N-representability conditions along a potential curve: starting from 8 electrons in 6 orbitals of isoxazole

We compare three geometries.
A. Isoxazole (C₃H₃NO, SMILES c1cnoc1, with its heavy atoms numbered from the left). Bond lengths in Å: C2–N 1.30; C2–H7 1.07.
B. Isoxazole, with its C2–H7 bond stretched from 1.07 to 1.55 Å. Bond lengths in Å: C2–N 1.30.
C. Isoxazole, with its C2–H7 bond stretched from 1.07 to 2.80 Å. Bond lengths in Å: C2–N 1.30.

We keep 8 electrons in 6 atom-centred combinations of RHF/6-31G orbitals, and freeze the other 28. They are 1 = p(O), 2 = sp(N), 3 = p(C2), 4 = p(N), 5 = sp(C2→H7), 6 = s(H7).

H = Σ h_pq E_pq + ½ Σ (pq|rs)(E_pq E_rs − δ_qr E_ps), where E_pq = a_p†a_q + b_p†b_q, and a and b annihilate up and down electrons. Our bounds are for this finite model, defined by these rounded integrals, with h_pq = h_qp, (pq|rs) = (qp|rs) = (rs|pq) and all others zero. Repulsion integrals under 2 were replaced by their mean field. All energies are in millihartree. H leaves out the nuclear repulsion and the frozen electrons' energy, which change with the geometry, so only the gaps can be compared between geometries. Each integral is given at A/B/C.
h11 = −2844/−2831/−2810, h22 = −3468/−3439/−3385, h33 = −2667/−2563/−2433, h44 = −3302/−3268/−3214, h55 = −2939/−2779/−2537, h66 = −2243/−2046/−1595, h13 = 11/14/20, h14 = −158/−160/−159, h25 = −21/−27/−34, h26 = 6/0/11, h34 = −114/−120/−125, h56 = −426/−186/−11
(11|11) = 721/722/723, (11|22) = 306/306/306, (11|33) = 239/239/239, (11|44) = 333/333/333, (11|55) = 218/214/211, (11|66) = 163/148/119, (22|22) = 789/790/792, (22|33) = 295/295/296, (22|44) = 639/640/641, (22|55) = 299/292/285, (22|66) = 227/202/153, (33|33) = 570/572/576, (33|44) = 334/335/335, (33|55) = 598/563/523, (33|66) = 367/296/190, (44|44) = 696/696/697, (44|55) = 328/318/307, (44|66) = 235/206/154, (55|55) = 830/743/644, (55|66) = 508/397/236, (66|66) = 825/716/602
(13|13) = 2/2/2, (14|14) = 3/3/3, (23|23) = 2/2/2, (24|24) = 85/85/85, (34|34) = 5/5/5, (35|35) = 70/62/50, (36|36) = 4/2/0, (45|45) = 0/2/2, (56|56) = 14/10/5
(11|13) = 2/2/0, (11|14) = 7/7/7, (11|26) = 0/0/−2, (11|56) = −5/−6/−7, (22|13) = 4/4/4, (22|14) = 9/9/10, (22|25) = −3/−4/−4, (22|26) = 9/5/3, (22|34) = −14/−14/−14, (22|56) = −3/−3/−5, (33|13) = 10/10/10, (33|14) = −2/−2/−2, (33|25) = −2/0/0, (33|26) = −3/0/0, (33|34) = −11/−10/−10, (33|56) = −12/−15/−14, (44|13) = 5/5/5, (44|14) = 11/12/12, (44|26) = 4/2/0, (44|34) = −12/−11/−11, (44|56) = −5/−5/−6, (55|13) = 12/11/9, (55|14) = −2/0/0, (55|25) = −8/−6/−4, (55|26) = −5/0/0, (55|34) = −17/−14/−12, (55|56) = −2/−11/−13, (66|13) = 6/4/2, (66|25) = −5/−2/0, (66|26) = −8/0/3, (66|34) = −6/−4/−2, (66|56) = 20/−3/−13
(15|35) = 2/0/0, (23|24) = −6/−6/−6, (23|35) = −6/−5/−4, (24|35) = 7/7/6, (24|45) = −4/−5/−6, (24|46) = 0/0/−2, (35|36) = 3/0/0, (35|45) = −5/−5/−4

We want one set of conditions that bounds the energy E of the lowest singlet well at all three geometries. Which are needed where? The variational 2-RDM (two-electron reduced density matrix) lower bound, or bootstrap, is a semidefinite program. Its unknowns are the one- and two-body moments (expectation values), and it minimizes ⟨H⟩ under conditions that the true state meets. The moments that it finds, the minimizer, need not be those of any state. They can be taken real, and averaged over spin rotations and the changes of orbitals' signs that leave H unchanged. We start with the sum rules ⟨N⟩ = 8, ⟨E_pq N⟩ = 8⟨E_pq⟩ and ⟨S²⟩ = 0, and with ⟨O†O⟩ ≥ 0 for every O that removes two electrons (the P condition), adds two (Q) or moves one (G). At each step we try further conditions, going on to larger ones, up to a limit, if none gains much. We shortlist them by their results, and from that list keep the cheapest that lowers the largest gap at least half as much as the best.

For orbital 1, say, α1 = a1†a1, β1 = b1†b1, α1′ = 1 − α1, n1 = E11, m1 = 2 − n1, q1 = n1 − 1, S1 is its spin, and z1 and s1 project on zero and single occupation. Numbers are computed in floating point unless they are called proved. Proved bounds are rounded outwards. Unproved energies and gains can be off by 1 in their last digit, as we round them so that they add up. Working uses the printed numbers, an expectation value given without working uses the unrounded moments, and a 0 may be a small number rounded.

The upper bounds come from trial states. Their main configurations are given as the number of electrons in each orbital, with their weights rounded down.
At A, the lowest singlet eigenvector is at −15017.477, with 221111 34.2%, 221120 17.1%, 220211 11.8%, 221102 8.3%, 220220 6.9%, 222011 5.3%.
At B, the lowest singlet eigenvector is at −14350.825, with 221111 39.4%, 220211 13.6%, 221120 12.7%, 221102 7.3%, 222011 6.0%, 220220 5.6%.
At C, the lowest singlet eigenvector is at −13579.058, with 221111 53.7%, 220211 18.9%, 222011 7.8%, 121211 5.3%, 221120 3.1%, 122111 2.7%.

Step 1. P, Q and G leave gaps of 1.744, 2.426 and 3.052.

We look at A. We show a few of the moments, rounded, in units of 10⁻⁴. We mostly pick ones that differ a lot from the trial state's, or that a test below depends on.
moment | meaning | trial state | minimizer
S3·S5 | spin correlation of p(C2) and sp(C2→H7) | 165 | 228
S3·S6 | spin correlation of p(C2) and s(H7) | −176 | −229
S4·S5 | spin correlation of p(N) and sp(C2→H7) | −159 | −218
S4·S6 | spin correlation of p(N) and s(H7) | 150 | 217
S5·S6 | spin correlation of sp(C2→H7) and s(H7) | −4263 | −4309
E53E54 | electrons from p(C2) to sp(C2→H7) and from p(N) to sp(C2→H7) | 70 | 214
E53E63 | electrons from p(C2) to sp(C2→H7) and from p(C2) to s(H7) | −57 | −182
Against the trial state, the minimizer changes the terms of H that move no electrons by −3.36. Among the others, it saves most on moving two electrons from p(C2) and p(N) to sp(C2→H7) (−0.14), then two electrons from p(C2) to sp(C2→H7) and s(H7) (−0.07), then a pair from sp(C2→H7) to s(H7) (−0.06).

To find the numbered tests, we scan thousands of simple inequalities at the minimizer, and pick a few that it breaks, favouring short ones with a large estimated gain.

Erdahl's T2 condition is ⟨O†O + OO†⟩ ≥ 0 for any sum O of products of a creator followed by two annihilators. The three-body terms cancel.
(1) This tests the amplitude for moving two electrons from sp(N) and p(C2) to p(O) and sp(C2→H7) with the T2 operators u = a3†a5a6, v = a1†a2a6 and w = b3†b5a6, writing (u,v) for ⟨u†v + vu†⟩.
(u,u) = ⟨α3′α5α6 + α3α5′α6′⟩ = ⟨¼ − ¼ q3q5 − ¼ q3q6 + ¼ q5q6 − ⅓ S3·S5 − ⅓ S3·S6 + ⅓ S5·S6⟩ = 2500 − ¼(−342) − ¼(332) + ¼(−4233) − ⅓(228) − ⅓(−229) + ⅓(−4309) = 8.25
(v,v) = ⟨α1′α2α6 + α1α2′α6′⟩ = ⟨¼ m1 + ¼ m2 − ¼ m1m2 + ¼ m1q6 − ¼ m2q6 − ⅓ S1·S2 − ⅓ S1·S6 + ⅓ S2·S6⟩ = ¼(963) + ¼(36) − ¼(2) + ¼(−115) − ¼(6) − ⅓(0) − ⅓(11) + ⅓(−11) ≈ 212
(w,w) = ⟨β3′β5α6 + β3β5′α6′⟩ = ⟨¼ − ¼ q3q5 − ¼ q3q6 + ¼ q5q6 − ⅓ S3·S5 + ⅓ S3·S6 − ⅓ S5·S6⟩ = 2500 − ¼(−342) − ¼(332) + ¼(−4233) − ⅓(228) + ⅓(−229) − ⅓(−4309) ≈ 2728
(u,v) = ⟨a1†a5†a3a2⟩ = ⟨⅙ E12E53 − ⅙ E52E13⟩ = ⅙(79) − ⅙(−159) ≈ 40
(u,w) = ⟨a3†b5†b3a5⟩ = ⟨−⅔ S3·S5⟩ = −⅔(228) = −152
(v,w) = ⟨a1†b5†b3a2⟩ = ⟨⅓ E12E53 + ⅙ E52E13⟩ = ⅓(79) + ⅙(−159) ≈ −0.2
For O = 20u − 4v + w, (O,O) = 400(8.25) + 16(212) + 2728 − 160(40) + 40(−152) − 8(−0.2) ≈ −3058, which is impossible. The trial state gives 2261. Mixing in 3058/5319 ≈ 57% of the trial state would repair it, so alone it can close at most that much of the gap.

We look at B.
moment | meaning | trial state | minimizer
S3·S5 | spin correlation of p(C2) and sp(C2→H7) | 283 | 350
S4·S6 | spin correlation of p(N) and s(H7) | 253 | 331
S5·S6 | spin correlation of sp(C2→H7) and s(H7) | −4882 | −4938
E53² | a pair from p(C2) to sp(C2→H7) | −79 | −122
E53E54 | electrons from p(C2) to sp(C2→H7) and from p(N) to sp(C2→H7) | 43 | 226
Against the trial state, the minimizer changes the terms of H that move no electrons by −4.09. Among the others, it saves most on moving a pair from p(C2) to sp(C2→H7) (−0.27), then two electrons from p(C2) and p(N) to sp(C2→H7) (−0.18), then a pair from sp(N) to p(N) (−0.14).

(2) This tests the amplitude for moving two electrons from sp(N) and p(C2) to p(N) and sp(C2→H7) with the T2 operators u = a3†a5a6, v = a4†a2a6 and w = b3†a5b6.
(u,u) = ⟨α3′α5α6 + α3α5′α6′⟩ = ⟨¼ − ¼ q3q5 − ¼ q3q6 + ¼ q5q6 − ⅓ S3·S5 − ⅓ S3·S6 + ⅓ S5·S6⟩ = 22
(v,v) = ⟨α2α4′α6 + α2′α4α6′⟩ = ⟨¼ − ¼ q4 + ¼ q6 + ¼ m2q4 − ¼ m2q6 − ¼ q4q6 − ⅓ S2·S4 + ⅓ S2·S6 − ⅓ S4·S6⟩ = 1779
(w,w) = ⟨β3′α5β6 + β3α5′β6′⟩ = ⟨¼ − ¼ q3q5 − ¼ q3q6 + ¼ q5q6 + ⅓ S3·S5 − ⅓ S3·S6 − ⅓ S5·S6⟩ = 3548
(u,v) = ⟨a4†a5†a3a2⟩ = ⟨⅙ E42E53 − ⅙ E52E43⟩ = −192
(u,w) = ⟨a3†b6†b3a6⟩ = ⟨−⅔ S3·S6⟩ = 235
(v,w) = 0
For O = 17u + 2v − w, (O,O) = 289(22) + 4(1779) + 3548 + 68(−192) − 34(235) − 4(0) = −4024, which is impossible. The trial state gives 2572. So alone it can close at most 4024/6596 ≈ 61% of the gap.

We look at C.
moment | meaning | trial state | minimizer
q5 | excess electrons in sp(C2→H7) | 316 | 339
S3·S5 | spin correlation of p(C2) and sp(C2→H7) | 560 | 650
S4·S6 | spin correlation of p(N) and s(H7) | 501 | 603
S5·S6 | spin correlation of sp(C2→H7) and s(H7) | −6571 | −6623
E53² | a pair from p(C2) to sp(C2→H7) | −22 | −87
Against the trial state, the minimizer changes the terms of H that move no electrons by −3.12. Among the others, it saves most on moving a pair from p(C2) to sp(C2→H7) (−0.32), then a pair from sp(N) to p(N) (−0.27), then an electron from sp(C2→H7) to s(H7) (−0.27).

(3) This tests the amplitude for moving an electron from sp(C2→H7) to s(H7) with the T2 operators u = b5†a5a6, v = b2†a2a5 and w = b3†a3a6.
(u,u) = ⟨α5β5′α6 + α5′β5α6′⟩ = ⟨½ s5 + ⅔ S5·S6⟩ = ½(8893) + ⅔(−6623) ≈ 31
(v,v) = ⟨α2β2′α5 + α2′β2α5′⟩ = ⟨½ m2 − z2 + ⅔ S2·S5⟩ = ½(229) − 10 + ⅔(−38) ≈ 79
(w,w) = ⟨α3β3′α6 + α3′β3α6′⟩ = ⟨½ s3 + ⅔ S3·S6⟩ = ½(6693) + ⅔(−673) ≈ 2898
(u,v) = ⟨a6†b2†b5a2⟩ = ⟨−⅙ E65m2 + ⅓ E62E25⟩ = −⅙(81) + ⅓(−80) ≈ −40
(u,w) = ⟨−a3†b5†b3a5⟩ = ⟨⅔ S3·S5⟩ = ⅔(650) ≈ 433
(v,w) = 0
For O = 8u + 3v − w, (O,O) = 64(31) + 9(79) + 2898 + 48(−40) − 16(433) − 6(0) = −3255, which is impossible. The trial state gives 478.

(4) X = q5 + q6, the electrons in sp(C2→H7) and s(H7) less 2, takes integer values, so X² ≥ X.
⟨X⟩ = ⟨q5 + q6⟩ = 339 + (−129) = 210
⟨X²⟩ = ⟨2 − s5 − s6 + 2 q5q6⟩ = 20000 − 8893 − 9027 + 2(−943) = 194
⟨½X(X − 1)⟩ = ½(194) − ½(210) = −8, which is impossible. The trial state gives 2.

T1 is like T2, but for products of three annihilators. T2′ extends T2 by letting each of its two squares add its own single annihilators, on any of the same orbitals, to O. Braces limit O to some orbitals. Three sets in braces give the orbitals for each of O's three factors. Doublet or quartet limits O to that spin. We can ask that a few orbitals have a positive reduced density matrix, with only the electron numbers and spins that the other orbitals can complete. Its higher moments are new unknowns, shared with any other condition on those orbitals.
A condition's cost is its number of Lagrange multipliers: one for an equation or inequality, and r(r + 1)/2 for each spin block with r rows, which makes 2034 for P, Q and G. Its gain is the rise in the bound when we add it and solve again.
To search for good orbitals for a type of condition, we estimate the gains of many choices at one geometry, solve with up to three of the most promising, and list the best at that geometry. Other candidates may just take the orbitals of a numbered test. In all we solve with 21 conditions, and list 13.
condition | cost | gain at A | gain at B | gain at C | largest gap
(1) alone | 1 | 0.283 | 0.173 | 0.000 | 3.052
(2) alone | 1 | 0.025 | 0.380 | 0.016 | 3.036
(3) alone | 1 | 0.000 | 0.061 | 0.649 | 2.403
(3) with any coefficients | 6 | 0.179 | 0.348 | 0.729 | 2.323
density matrix of {5,6} | 15 | 0.002 | 0.007 | 0.042 | 3.010
(4) for every choice of orbitals | 15 | 0.000 | 0.002 | 0.027 | 3.025
T2 on {1,3}†{6}{2,5} | 46 | 0.369 | 0.448 | 0.257 | 2.795
T1 on {5}{5,6}{1,3,4} | 51 | 0.586 | 0.855 | 0.650 | 2.402
doublet T1 on {6}{5,6}{1,3,4,5} | 66 | 0.553 | 0.832 | 1.013 | 2.039
density matrix of {3,5,6} | 91 | 0.859 | 1.203 | 1.671 | 1.381
T2′ on {3,4}†{5,6}{5,6} | 139 | 0.383 | 0.522 | 0.615 | 2.437
T2′ on {1,3,4}†{5}{5,6} | 196 | 0.590 | 0.770 | 0.605 | 2.447
T1 on {3,4,5,6} | 220 | 0.782 | 1.215 | 1.187 | 1.865
We keep doublet T1 on {6}{5,6}{1,3,4,5}, and the gaps become 1.191, 1.594 and 2.039.

Step 2. The largest gap is at C.
moment | meaning | trial state | minimizer
q3q6 | excess electrons in p(C2) times excess electrons in s(H7) | 116 | 176
S3·S5 | spin correlation of p(C2) and sp(C2→H7) | 560 | 611
S3·S6 | spin correlation of p(C2) and s(H7) | −639 | −683
S4·S6 | spin correlation of p(N) and s(H7) | 501 | 556
E53² | a pair from p(C2) to sp(C2→H7) | −22 | −109

(5) This tests the amplitude for moving two electrons from sp(N) and p(C2) to p(N) and sp(C2→H7) with the T2 operators u = b3†a5a6, v = b4†a2a6 and w = b6†a3a5.
(u,u) = ⟨β3′α5α6 + β3α5′α6′⟩ = ⟨¼ − ¼ q3q5 − ¼ q3q6 + ¼ q5q6 + ⅓ S3·S5 + ⅓ S3·S6 + ⅓ S5·S6⟩ = 71
(v,v) = ⟨α2β4′α6 + α2′β4α6′⟩ = ⟨¼ − ¼ q4 + ¼ q6 + ¼ m2q4 − ¼ m2q6 − ¼ q4q6 + ⅓ S2·S4 + ⅓ S2·S6 + ⅓ S4·S6⟩ = 2197
(w,w) = ⟨α3α5β6′ + α3′α5′β6⟩ = ⟨¼ + ¼ q3q5 − ¼ q3q6 − ¼ q5q6 + ⅓ S3·S5 + ⅓ S3·S6 + ⅓ S5·S6⟩ = 410
(u,v) = ⟨−a5†b4†b3a2⟩ = ⟨−⅙ E42E53 − ⅓ E52E43⟩ = −412
(u,w) = ⟨a6†b6†b3a3⟩ = ⟨½ E63²⟩ = −48
(v,w) = 0
For O = 11u + 2v + w, (O,O) = 121(71) + 4(2197) + 410 + 44(−412) + 22(−48) + 4(0) = −1395, which is impossible. The trial state gives 520. So alone it can close at most 1395/1915 ≈ 73% of the gap.

We solve with 20 conditions, and list 12.
condition | cost | gain at A | gain at B | gain at C | largest gap
(5) alone | 1 | 0.000 | 0.000 | 0.098 | 1.941
(5) with any coefficients | 6 | 0.070 | 0.127 | 0.099 | 1.940
T1 on {2,5,6} | 37 | 0.071 | 0.093 | 0.040 | 1.999
T2 on {1,3,4}†{5,6}{5,6} | 84 | 0.331 | 0.486 | 0.353 | 1.686
T2′ on {3,4}†{5,6}{5,6} | 139 | 0.063 | 0.074 | 0.122 | 1.917
T1 on {2,3,5,6} | 220 | 0.333 | 0.359 | 0.130 | 1.909
T1 on {3,4,5,6} | 220 | 0.239 | 0.401 | 0.232 | 1.807
T2′ on {3,4,5}†{5}{3,6} | 231 | 0.054 | 0.096 | 0.014 | 2.025
doublet T1 on {5,6}{1,5,6}{3,4,5} | 231 | 0.201 | 0.293 | 0.239 | 1.800
T2′ on {1,3,4}†{5,6}{5,6} | 259 | 0.338 | 0.493 | 0.362 | 1.677
density matrices of {3,4,5}, {3,4,6} and {3,5,6} | 273 | 0.865 | 1.064 | 1.241 | 0.798
T2 on {1,3,4}†{5,6}{2,5,6} | 345 | 0.419 | 0.674 | 0.645 | 1.394
We keep the density matrices of {3,4,5}, {3,4,6} and {3,5,6}, and the gaps become 0.326, 0.530 and 0.798.

Step 3. The largest gap is at C.
moment | meaning | trial state | minimizer
q3q6 | excess electrons in p(C2) times excess electrons in s(H7) | 116 | 143
S2·S5 | spin correlation of sp(N) and sp(C2→H7) | −24 | −43
S4·S5 | spin correlation of p(N) and sp(C2→H7) | −579 | −553
S4·S6 | spin correlation of p(N) and s(H7) | 501 | 476
E52 | an electron from sp(N) to sp(C2→H7) | 1247 | 1283

(6) An odd number of electrons in p(O), p(C2), p(N) and s(H7) leaves a net spin. With Y = m1 − q3 − q4 + q6 and T = S1 + S3 + S4 + S6, Y + 2Tz is odd, so its square is at least 1, and averaging over rotations gives 3Y² + 4T² ≥ 3.
⟨Y²⟩ = ⟨3 + m1 + 2 z1 − s3 − s4 − s6 − 2 m1q3 − 2 m1q4 + 2 m1q6 + 2 q3q4 − 2 q3q6 − 2 q4q6⟩ = 1003
⟨T²⟩ = ⟨¾ s1 + ¾ s3 + ¾ s4 + ¾ s6 + 2 S1·S3 + 2 S1·S4 + 2 S1·S6 + 2 S3·S4 + 2 S3·S6 + 2 S4·S6⟩ = 6719
⟨3Y² + 4T² − 3⟩ = 3(1003) + 4(6719) − 30000 = −115, which is impossible. The trial state gives 94. So alone it can close at most 115/209 ≈ 55% of the gap.

(7) This tests the spins and occupations of p(C2), sp(C2→H7) and s(H7) with the T2 operators u = b5†a5a6, v = b2†a2a6 and w = b3†a3a6.
(u,u) = ⟨α5β5′α6 + α5′β5α6′⟩ = ⟨½ s5 + ⅔ S5·S6⟩ = ½(8867) + ⅔(−6551) ≈ 66
(v,v) = ⟨α2β2′α6 + α2′β2α6′⟩ = ⟨½ m2 − z2 + ⅔ S2·S6⟩ = ½(224) − 8 + ⅔(−114) = 28
(w,w) = ⟨α3β3′α6 + α3′β3α6′⟩ = ⟨½ s3 + ⅔ S3·S6⟩ = ½(6595) + ⅔(−636) = 2873.5
(u,v) = ⟨−a2†b5†b2a5⟩ = ⟨⅔ S2·S5⟩ = ⅔(−43) ≈ −28.7
(u,w) = ⟨−a3†b5†b3a5⟩ = ⟨⅔ S3·S5⟩ = ⅔(565) ≈ 377
(v,w) = ⟨−a2†b3†b2a3⟩ = ⟨⅔ S2·S3⟩ = ⅔(−3) = −2
For O = 7u + 6v − w, (O,O) = 49(66) + 36(28) + 2873.5 + 84(−28.7) − 14(377) − 12(−2) ≈ −549, which is impossible. The trial state gives 394.

We solve with 14 conditions, and list 8.
condition | cost | gain at A | gain at B | gain at C | largest gap
(6) alone | 1 | 0.000 | 0.000 | 0.040 | 0.758
(7) with any coefficients | 6 | 0.000 | 0.000 | 0.053 | 0.745
T1 on {6}{2,5}{2,5,6} | 22 | 0.000 | 0.008 | 0.051 | 0.747
T1 on {2,5,6} | 37 | 0.000 | 0.011 | 0.055 | 0.743
T2′ on {3,4}†{5,6}{5,6} | 139 | 0.000 | 0.000 | 0.000 | 0.798
T2 on {2,3,5}†{6}{2,3,5} | 216 | 0.000 | 0.000 | 0.067 | 0.731
T1 on {1,3,5,6} | 220 | 0.008 | 0.000 | 0.000 | 0.798
density matrix of {2,3,5,6} | 507 | 0.205 | 0.261 | 0.401 | 0.397
We keep the density matrix of {2,3,5,6}, and the gaps become 0.121, 0.269 and 0.397.

Step 4. The largest gap is at C.
moment | meaning | trial state | minimizer
m2 | holes in sp(N) | 200 | 211
m1q6 | holes in p(O) times excess electrons in s(H7) | 11 | 25
S2·S6 | spin correlation of sp(N) and s(H7) | −116 | −123
E41 | an electron from p(O) to p(N) | 2697 | 2704
E52 | an electron from sp(N) to sp(C2→H7) | 1247 | 1272

We solve with 22 conditions, and list 12.
condition | cost | gain at A | gain at B | gain at C | largest gap
T1 on {1,2,3} | 37 | 0.000 | 0.000 | 0.000 | 0.397
doublet T1 on {1,3}{5,6}{2,5,6} | 136 | 0.008 | 0.019 | 0.002 | 0.395
T1 on {1,3}{5,6}{2,5,6} | 157 | 0.008 | 0.019 | 0.002 | 0.395
density matrices of {1,2,3}, {1,2,4}, {1,2,5} and {1,3,4} | 364 | 0.007 | 0.011 | 0.027 | 0.370
T2 on {3,4,5}†{3,5}{4,6} | 378 | 0.000 | 0.000 | 0.000 | 0.397
T2′ on {3,4}†{2,5,6}{2,5,6} | 427 | 0.000 | 0.000 | 0.003 | 0.394
T1 on {1,2,3,4,5} | 875 | 0.001 | 0.001 | 0.015 | 0.382
density matrices of {1,2,3,4} and {1,3,4,5} | 1014 | 0.036 | 0.082 | 0.142 | 0.255
T2 on {1,3,4,5}†{3,4}{1,3,4,6} | 1386 | 0.000 | 0.000 | 0.003 | 0.394
all of T1 | 2695 | 0.042 | 0.066 | 0.078 | 0.319
T2 on {1,2,3,4,5,6}†{5,6}{2,3,5,6} | 3093 | 0.016 | 0.023 | 0.044 | 0.353
quartet T2 | 4095 | 0.079 | 0.127 | 0.119 | 0.278
We keep the density matrices of {1,2,3,4} and {1,3,4,5}, and the gaps become 0.085, 0.187 and 0.255.

The non-parallelity error, the largest gap less the smallest, has gone from 1.308 to 0.170. For comparison, P, Q and G would leave 0.128, 0.305 and 0.588 with all of T1 at a cost of 2695, or 0.004, 0.025 and 0.051 with all of T2′ at a cost of 30201.

For the conditions that we kept, the Lagrange multipliers write H as a constant plus terms with nonnegative expectation values (a sum-of-squares certificate, too long to print). Rounding them and the trial states, checking in exact arithmetic and rounding the result outwards proves −15017.563 ≤ E(A) ≤ −15017.477, −14351.013 ≤ E(B) ≤ −14350.824 and −13579.314 ≤ E(C) ≤ −13579.057.
Evaluating the certificate in the trial state shows where the remaining gap at C is, rounded so as to add up: 0.006 in P, 0.021 in Q, 0.122 in G, 0.024 in the density matrices of {3,4,5}, {3,4,6} and {3,5,6}, 0.024 in the density matrix of {2,3,5,6} and 0.058 in the density matrices of {1,2,3,4} and {1,3,4,5}. The other condition has under 0.001.